Proving the ground-state spin of a ligand-bridged pair of ions of spin 1/2 and 1, with an extra electron as the hopping varies

The cluster has four orbitals and six electrons, with model parameters in eV:
- ion A: orbital d₁ at ε = 0; U = 5
- ligand L: orbital p at ε = −4; U = 4
- ion B: orbitals d₁ and d₂ at ε = −3.4; U = 5, J = 0.8
Each atom has Σ εᵢnᵢ + U Σ nᵢ↑nᵢ↓, plus Kanamori's (U − 5J/2)nᵢnⱼ − 2J Sᵢ·Sⱼ + J(c†ᵢ↑c†ᵢ↓cⱼ↓cⱼ↑ + h.c.) for each pair of its orbitals. The hopping −t Σσ (c†ᵢσ cⱼσ + h.c.) has t = 1.2 for A(d₁)–L(p) and B(d₁)–L(p).

Let H(λ) be this Hamiltonian with every hopping multiplied by λ. E(S) is the finite model's lowest energy with six electrons and total spin S. Which spin is lowest at each point of 0.6 ≤ λ ≤ 1.2?

Lower bounds are rounded down, intervals where the spin is proved are rounded inwards, and those that contain a crossing outwards. Percentages come from the printed intervals.

Values on a grid prove nothing in between, but each E is a minimum of functions linear in λ, and so is concave. It therefore lies above the chord through any two lower bounds, between their points, and below the straight line ⟨H(λ)⟩ of any one trial state, whose slope is that state's hopping energy per unit λ. The lower bounds below come from verified Cholesky factorizations (the numbers of multiplets are 10 for S = 0 and six for S = 1; 0.08 s in all), and the lines from the lowest state at each point, rounded upwards.

λ | E(0) ≥ | line above E(0) | E(1) ≥ | line above E(1)
0.6 | −3.3811 | −3.0019 − 0.6318λ | −3.3995 | −3.0153 − 0.6401λ
0.8 | −3.5329 | −2.8208 − 0.89λ | −3.5449 | −2.8969 − 0.8098λ
0.9 | −3.6287 | −2.7045 − 1.0267λ | −3.6297 | −2.8333 − 0.8847λ
0.92 | −3.6495 | −2.6793 − 1.0544λ | −3.6475 | −2.8204 − 0.8989λ
1.2 | −3.9991 | −2.2706 − 1.4403λ | −3.9245 | −2.6383 − 1.0718λ

The lines above E(0) from λ = 0.92 and 1.2 meet at λ ≈ 1.0591, at a height of −3.7960. The rival chord, under E(1), is at −3.7851 there and clears both ends too, so S = 0 on that whole interval. Between λ = 0.8 and 0.9, the chord under E(0) minus the line −2.8969 − 0.8098λ above E(1) goes from 0.01184 to −0.00298, which gives S = 1 from 0.8 up to 0.879. Between λ = 0.92 and 0.9, the chord under E(1) minus the line −2.6793 − 1.0544λ above E(0) goes from 0.001848 to −0.00144, which gives S = 0 from 0.92 down to 0.909. The points were chosen one at a time, each near the middle of a long stretch that was still open. Using every interval's chords and the lines from its two ends, they decide this much:

point added | proved | share of the range left open
0.6 and 1.2 | S = 1 on (0.6, 0.646); S = 0 on (1.069, 1.2) | 71%
0.8 | S = 1 on (0.6, 0.833); S = 0 on (1.049, 1.2) | 36%
0.9 | S = 1 on (0.6, 0.902); S = 0 on (0.927, 1.2) | 4.2%
0.92 | S = 1 on (0.6, 0.9053); S = 0 on (0.9086, 1.2) | 0.55%

The triplet and the singlet cross somewhere in 0.9053 ≤ λ ≤ 0.9086. At λ = 0.9 their lines' slopes are −0.8847 and −1.0267, so raising λ favours the singlet.